Spectral gap of a quantum graph with ten vertices and 17 wires

The wires are AB, AC, AD, BE, BG, CE, CH, CI, DE, DF, FG, FH of length 1; AG, BH, CD, GI, IJ of length 2. The Hamiltonian is −d²/dx², with ψ continuous and outgoing slopes that add up to zero at each vertex, so λ₁ = 0. Bound the gap λ₂. Does an extra wire raise it or lower it?

Bounds are rounded outwards (lower ones down, upper ones up). Percentages and ratios come from the printed bounds.

Cutting IJ disconnects the graph, so rearrangement compares it only with an interval of the same length 22 (Nicaise): λ₂ ≥ π²/484 ≥ 0.0203.

From above, take ψ linear on each wire, with A = −2, B = −2, C = 0, D = −2, E = −2, F = −2, G = −1, H = −2, I = 5, J = 12.

wire | ℓ | ∫ψ′² | ∫ψ | ∫ψ²
AB | 1 | 0 | −2 | 4
AC | 1 | 4 | −1 | 4/3
AD | 1 | 0 | −2 | 4
AG | 2 | 1/2 | −3 | 14/3
BE | 1 | 0 | −2 | 4
BG | 1 | 1 | −3/2 | 7/3
BH | 2 | 0 | −4 | 8
CD | 2 | 2 | −2 | 8/3
CE | 1 | 4 | −1 | 4/3
CH | 1 | 4 | −1 | 4/3
CI | 1 | 25 | 5/2 | 25/3
DE | 1 | 0 | −2 | 4
DF | 1 | 0 | −2 | 4
FG | 1 | 1 | −3/2 | 7/3
FH | 1 | 0 | −2 | 4
GI | 2 | 18 | 4 | 14
IJ | 2 | 49/2 | 17 | 458/3
all | 22 | 84 | −7/2 | 223

With its mean removed, λ₂ ≤ 84/(223 − (−7/2)²/22) = 2464/6525 ≤ 0.3777.

On all such functions, ∫ψ′² − 0.36∫ψ² has the diagonal (2.9, 2.9, 3.78, 2.9, 2.64, 2.64, 2.28, 2.02, 1.4, 0.26) and the off-diagonals −1.06 for ℓ = 1 and −0.62 for ℓ = 2. Of its pivots 2.90, 2.51, 3.33, 2.11, 0.508, 0.813, −13.4, 3.84, 1.57, 0.015, one is negative, so these functions' gap exceeds 0.36. The rest of a general ψ vanishes at the vertices, adds its energy without a cross term, and costs at least π²/4. By Cauchy–Schwarz, 1/λ₂ ≤ 1/0.36 + 4/π², so λ₂ ≥ 0.3141. Dividing the wires into equal elements, the same two arguments give:

length | nodes | lower | upper | width/upper | time
1 | 15 | 0.332 | 0.345 | 3.8% | 2 ms
1/2 | 37 | 0.3344 | 0.3374 | 0.89% | 3 ms
1/4 | 81 | 0.33483 | 0.33555 | 0.21% | 8 ms
1/8 | 169 | 0.33493 | 0.33511 | 0.054% | 30 ms

On a wire of length ℓ, a solution of energy k² is fixed by its end values, which allows an exact count. The number of levels below k² is Σ⌊kℓ/π⌋ plus the number of negative Gaussian pivots of the vertex matrix with diagonal Σ cot kℓ and off-diagonals −1/sin kℓ.

Here every kℓ is below π, so only the pivots count.

k | pivots, A to J | count
0.57876 | 5.03, 4.37, 5.79, 3.67, 0.951, 1.66, −17.6, 6.79, 2.72, 3.6×10⁻⁷ | 1
0.57877 | 5.03, 4.37, 5.79, 3.67, 0.951, 1.66, −17.6, 6.79, 2.72, −3.5×10⁻⁵ | 2

The count alone gives 0.334963 ≤ λ₂ ≤ 0.334975, and its lower bound is 17 times the first one.

An extra wire adds both a connection and some length. The same count is repeated for four of the 45 pairs of vertices, starting where the trial ψ differs most.

added | ℓ | trial ψ at its vertices | new λ₂ ≥ | new λ₂ ≤ | change of midpoint
AJ | 1 | −2, 12 | 0.62085 | 0.62086 | +85%
AJ | 3 | −2, 12 | 0.34010 | 0.34011 | +1.5%
AJ | 8 | −2, 12 | 0.11814 | 0.11815 | −65%
FI | 1 | −2, 5 | 0.41949 | 0.41950 | +25%
FI | 3 | −2, 5 | 0.35311 | 0.35312 | +5.4%
FI | 8 | −2, 5 | 0.16511 | 0.16512 | −51%
BG | 1 | −2, −1 | 0.33511 | 0.33512 | +0.04%
BG | 3 | −2, −1 | 0.32633 | 0.32634 | −2.6%
BG | 8 | −2, −1 | 0.16651 | 0.16652 | −50%
BE | 1 | −2, −2 | 0.33096 | 0.33097 | −1.2%
BE | 3 | −2, −2 | 0.31911 | 0.31912 | −4.7%
BE | 8 | −2, −2 | 0.16191 | 0.16192 | −52%

Among these, the largest rise is 85%, for AJ of length 1, and the largest fall is 65%, for AJ of length 8.